Weighted clusters for the spin-1/2 Heisenberg model on the doubled diamond lattice, J = (1, 1)

Spins 1/2 sit on the infinite doubled diamond lattice (two copies, or layers, joined site by site). Its 3D cell has four sites (A1 to A4), and A4(1,0,0) is A4 shifted by (1,0,0) cells. Each cell's ten bonds form two symmetry classes:
class 1, J₁ = 1: A1–A4, A1–A4(1,0,0), A1–A4(0,1,0), A1–A4(0,0,−1), A2–A3, A2–A3(1,0,0), A2–A3(0,1,0), A2–A3(0,0,−1) (in a layer, making separate nets)
class 2, J₂ = 1: A1–A2, A3–A4 (rungs, making dimers)
H = Σ J Sᵢ·Sⱼ counts each bond once, with ħ = 1. Bound the ground-state energy per site, e.

Bounds are rounded outwards (lower ones down, upper ones up), and a tiny safety margin can shift even round values. Unless stated otherwise, gaps and percentages come from the printed numbers.

Let c₁, c₂ be the means of ⟨S·S⟩ over each class. Then e = 2c₁ + 0.5 c₂. Adding angular momenta shows 4c₁ + c₂ ≥ −7/4 on a five-arm star (A1, A2, A4, A4(1,0,0), A4(0,1,0), A4(0,0,−1)). Multiplying by 0.5 gives e ≥ −0.8750.

Any state bounds e from above. These repeat a unit along the given cell vectors, perhaps with commuting or disjoint gates on top, so that interval arithmetic can evaluate them on the infinite lattice.
optimized unit | repeated by | e ≤
four unentangled spins | (1,0,0) (0,1,0) (0,0,1) | −0.625 + 10⁻⁶
four spins with 10 commuting gates exp(−iθSᶻSᶻ), one a bond, in local axes | (1,0,0) (0,1,0) (0,0,1) | −0.7617
one 16-site cluster | (1,1,1) (1,−1,1) (1,−1,−1) | −0.7179
one 16-site cluster joined by four 4-site gates | (1,0,2) (1,0,0) (1,−2,0) | −0.7603

For Anderson's cluster bound, spread one cell's total couplings, 8 for c₁ and 2 for c₂, over the matching terms in a cluster, to make an operator W. Averaged over its symmetry copies, ⟨W⟩ = 4e in the ground state, so e ≥ λ/4 for its lowest eigenvalue λ. The weights can be tuned, and other terms added with weights that cancel over equivalent places, since neither changes that average. These are six of 37 clusters tried with tuned weights, each the best trade-off of bound and simplicity in its size range, except IV, picked as a weaker contrast:
I, A1 with four of its five neighbours: A1, A2, A4(1,0,0), A4(0,1,0), A4(0,0,−1)
II, A1 with its five neighbours: A1, A2, A4, A4(1,0,0), A4(0,1,0), A4(0,0,−1)
III, a square with six of its twelve neighbours: A1, A2, A3, A4, A1(−1,0,0), A1(0,−1,0), A1(0,0,1), A3(1,0,0), A3(0,1,0), A3(0,0,−1)
IV, a class-2 bond with its eight neighbours: A1, A2, A3, A4, A3(1,0,0), A3(0,1,0), A3(0,0,−1), A4(1,0,0), A4(0,1,0), A4(0,0,−1)
V, A1 with its five neighbours and seven further sites: A1, A4, A2, A3, A4(1,0,0), A4(0,1,0), A4(0,0,−1), A3(1,0,0), A3(0,1,0), A3(0,0,−1), A1(−1,0,0), A1(0,−1,0), A1(0,0,1)
VI, a square with its twelve neighbours: A1, A2, A3, A4, A1(−1,0,0), A1(0,−1,0), A1(0,0,1), A2(−1,0,0), A2(0,−1,0), A2(0,0,1), A3(1,0,0), A3(0,1,0), A3(0,0,−1), A4(1,0,0), A4(0,1,0), A4(0,0,−1)

The table has certified lower bounds on e, with the number of free weights in brackets. The gap is from a row's best bound to the best trial state's energy, relative to that energy's magnitude, 0.7617.
cluster | sites | bonds by class | equal weights | tuned weights | added pair terms | added four-site terms | gap | seconds
I | 5 | 3+1 | −0.9426 | none free | none free | none free | 24% | <0.1
II | 6 | 4+1 | −0.8751 | none free | none free | none free | 15% | <0.1
III | 10 | 8+2 | −0.8663 | −0.8656 (1) | −0.8398 (4) | −0.8397 (11) | 10% | 0.5
IV | 10 | 8+5 | −0.9379 | −0.8751 (1) | none free | none free | 15% | 0.6
V | 13 | 11+5 | −0.9082 | −0.8551 (6) | −0.8387 (18) | not run | 10% | 2
VI | 16 | 14+8 | −0.9229 | −0.8489 (2) | −0.8387 (5) | not run | 10% | 10
On V, tuned weights close 36% of the gap from −0.9082 and added pair terms 11%.

Number the sites of V from 1 to 13. Each row's terms share its weight evenly.
for | terms | equal weight | mean in a ground state of that W | tuned weight
c₁ | 1–2 | 8/11 | −0.214 | 1.5
c₁ | 1–5, 1–6, 1–7 | 24/11 | −0.374 | 2.3
c₁ | 2–11, 2–12, 2–13 | 24/11 | −0.391 | 1.9
c₁ | 3–4 | 8/11 | −0.369 | 0.6
c₁ | 3–8, 3–9, 3–10 | 24/11 | −0.348 | 1.7
c₂ | 1–3 | 0.4 | −0.226 | 1.3
c₂ | 2–4 | 0.4 | −0.245 | 0.6
c₂ | 5–8, 6–9, 7–10 | 1.2 | −0.493 | 0.1
Equal weights let c₁ be −0.391 on 2–11 but −0.214 on the equivalent 1–2. Tuning gives these two terms the weights 0.63 and 1.5, and both means become −0.346 in a mixture of the tuned W's lowest states. For total Sᶻ = 1/2, 3/2, 5/2, 7/2, 9/2, W's lowest levels are −3.4202, −3.4202, −3.2825, −3.0485, −2.4776, and no other sector goes below the least of them. With these rounded weights, interval Cholesky factorization proves W ≥ −3.4203, so e ≥ −0.8551.

That optimum still tells apart operators that the lattice makes equivalent. Added terms equalize the sets (a) and (b) in turn, each the best of up to four tried, using eight of the twelve further free weights.
set | added terms | mean just before its turn | weight
(a) | S·S on 1–11, 1–12, 1–13 | 0.218 | 0.14
(a) | S·S on 2–5, 2–6, 2–7 | 0.232 | −2.35
(a) | S·S on 4–8, 4–9, 4–10 | 0.241 | 0.61
(a) | S·S on 5–6, 5–7, 6–7 | 0.249 | 0
(a) | S·S on 8–9, 8–10, 9–10 | 0.249 | 0.23
(a) | S·S on 11–12, 11–13, 12–13 | 0.250 | 1.37
(b) | S·S on 2–8, 2–9, 2–10 | −0.212 | 0.73
(b) | S·S on 3–11, 3–12, 3–13 | −0.214 | 0.51
(b) | S·S on 4–5, 4–6, 4–7 | −0.234 | −0.7
(b) | S·S on 5–9, 5–10, 6–8, 6–10, 7–8, 7–9 | −0.240 | −0.54
The eight earlier weights are now 1.36, 0.72, 3.38, 0.64, 1.9, 0.88, 1.14, −0.02. With this rounding, W ≥ −3.3547, so e ≥ −0.8387, a gain of 0.0164. With unrounded weights, the two steps bring 90% and 10% of the gain.

So −0.8387 ≤ e ≤ −0.7617, which is 0.1367 to 0.2137 below the unentangled state's −0.625. Quantum Monte Carlo on 864 sites at temperature 1/40 gives an uncertified −0.7786 ± 0.0002, 78% of the way from the lower bound to the upper.
uncertified mean | optimum of cluster V | best trial state | difference × coefficient in e
c₁ | −0.3420 | −0.3047 | 0.0746
c₂ | −0.3095 | −0.3047 | 0.0024
The last column adds up to 0.0770, which is cluster V's gap.

Retuning cluster V, without added terms, at other values of J₂ gives these bounds, beside its uncertified means:
J₂ | e ≥ | c₁ | c₂
0.25 | −0.7596 | −0.37 | −0.16
0.5 | −0.7847 | −0.36 | −0.24
0.75 | −0.8172 | −0.36 | −0.28
1.25 | −0.8981 | −0.34 | −0.36
1.5 | −0.9458 | −0.32 | −0.40
2 | −1.0552 | −0.29 | −0.47
Used as a trial state at another J₂, the original ground state has energy e + (0.5 c₂)(J₂ − 1), which can't be below that row's bound. Since e ≤ −0.7617, J₂ = 2 gives c₂ ≥ (−1.0552 + 0.7617)/0.5 ≥ −0.587 and J₂ = 0.25 gives c₂ ≤ (−0.7596 + 0.7617)/(−0.375) ≤ −0.005.